Electron capture from hydrogen (n = 3) into F⁸⁺ (n = 18)

An electron in ℝ³ has H = −½Δ − 9/r_A − 1/r_B in atomic units, with A and B fixed R apart. In ξ = (r_A+r_B)/R and η = (r_B−r_A)/R, the level 19xπ of FH⁹⁺ has axial angular momentum m = 1, no node in ξ and 17 nodes in η, and 20yπ has one more in η (the names are those of the united atom). How close do their energies E come for 100 ≤ R ≤ 130?

Bounds are rounded outwards (lower ones down, upper ones up). Percentages and the tables' bounds on the gap come from the printed numbers.

A's n = 18 parabolic state with n₁ = 0, n₂ = 16 has E ≈ −1/8 − 1/R − 48/R² − 2426/R³, and B's n = 3 state with n₂ = 1 has E ≈ −1/18 − 9/R − 81/(2R²) + 81/R³. To order 1/R these uncertified curves meet at 8/(5/72) = 115, and with all their terms at 111. Their combinations have 16 + 1 = 17 or 18 nodes in η.

With E = −2p²/R², 2r_Ar_B(H−E) is the sum of X = −∂(ξ²−1)∂ + 1/(ξ²−1) + p²(ξ²−1) − 10Rξ on ξ > 1 and Y = −∂(1−η²)∂ + 1/(1−η²) + p²(1−η²) − 8Rη on |η| < 1. Both levels use X's lowest eigenvalue α, with Y's 18th or 19th β. Those never coincide, so 19xπ and 20yπ can't cross. As α + β grows with p and vanishes at a level, the level is above a trial energy exactly when α + β > 0 there. On Laguerre and Legendre series, X and Y are diagonal plus a sum of squares. Dropping the squares beyond a cut gives exact floors under α and β, and zeroing the coefficients beyond it gives ceilings.
At R = 108.85 and p = 29.03, 19xπ has α ≤ −1015.0 and β ≤ 1014.9, so α + β ≤ −0.1, and 20yπ has α ≥ −1015.1 and β ≥ 1015.5, so α + β ≥ 0.4. In Y, 842.7(1−η²) − 870.8η crests at η = −0.52 with the value 1067.7, 52.8 above 19xπ's β ≈ 1014.9, so the electron has to tunnel from B to A.

At 108.85, cuts at N Laguerre and L Legendre terms give:
N | L | 19xπ | 20yπ | apart by at least | time
4 | 38 | [−0.208, −0.142] | [−0.190, −0.135] | overlap | 30 ms
4 | 41 | [−0.158, −0.142] | [−0.144, −0.139] | overlap | 30 ms
4 | 45 | [−0.14297, −0.14225] | [−0.14229, −0.14196] | overlap | 30 ms
4 | 49 | [−0.142372, −0.142311] | [−0.142178, −0.142118] | 0.000133 | 30 ms
5 | 49 | [−0.142318, −0.142311] | [−0.142125, −0.142119] | 0.000186 | 30 ms
5 | 53 | [−0.142314, −0.142312] | [−0.142121, −0.142120] | 0.000191 | 30 ms

From 100 to 130 the two trade places. The last column has each one's probability (uncertified) of being on B's side of the crest in Y's potential.
R | 19xπ | 20yπ | gap ≤ | on B
100 | [−0.1505, −0.1504] | [−0.1458, −0.1457] | 0.0048 | 0.98, 0.03
108 | [−0.14297, −0.14296] | [−0.14247, −0.14246] | 0.00051 | 0.94, 0.06
108.6 | [−0.14249, −0.14248] | [−0.14225, −0.14224] | 0.00025 | 0.76, 0.23
108.85 | [−0.1423129, −0.1423128] | [−0.1421203, −0.1421202] | 0.000193 | 0.49, 0.51
109.2 | [−0.14215, −0.14214] | [−0.14189, −0.14188] | 0.00027 | 0.14, 0.86
109.5 | [−0.14204, −0.14203] | [−0.14165, −0.14164] | 0.00040 | 0.05, 0.95
130 | [−0.138, −0.137] | [−0.128, −0.127] | 0.011 | <0.01, >0.99

A table says nothing between its rows, but the product RE falls as R grows, by the virial theorem. So on a stretch [x, y] the gap is at least (y × 20yπ's floor at y − x × 19xπ's ceiling at x)/y. For instance,
on [121.2, 130], (121.2×0.139 − 130×0.1275)/130 ≥ 0.00209;
on [116.1, 121.2], (116.1×0.1401 − 121.2×0.133)/121.2 ≥ 0.00120;
on [113.2, 116.1], (113.2×0.1409 − 116.1×0.1365)/116.1 ≥ 0.000880;
on [108.9, 109], (108.9×0.14228 − 109×0.14203)/109 ≥ 0.000119;
on [108.801, 108.9], (108.801×0.142343 − 108.9×0.142091)/108.9 ≥ 0.000122;
on [108.69, 108.801], (108.69×0.142417 − 108.801×0.142148)/108.801 ≥ 0.000123;
on [103.2, 105.8], (103.2×0.1473 − 105.8×0.1433)/105.8 ≥ 0.000380;
on [100, 103.2], (100×0.1504 − 103.2×0.1443)/103.2 ≥ 0.00143.
20 stretches prove a gap of at least 0.000100, 41 stretches (2.1 s) prove 0.000180, and 71 stretches (3.6 s) prove 0.000189. So the least gap is in [0.000189, 0.000193], which fixes it to 2.1%; its top end is 0.35% of hydrogen's n = 3 binding energy.

The slopes of the two series differ by 8/R² − 15/R³ − 7521/R⁴ = 0.000608 at R = 109. With that, Landau–Zener theory (no bound) gives even odds of capture in one passage at the radial speed π(0.000193)²/(2 ln 2 × 0.000608) = 0.00014.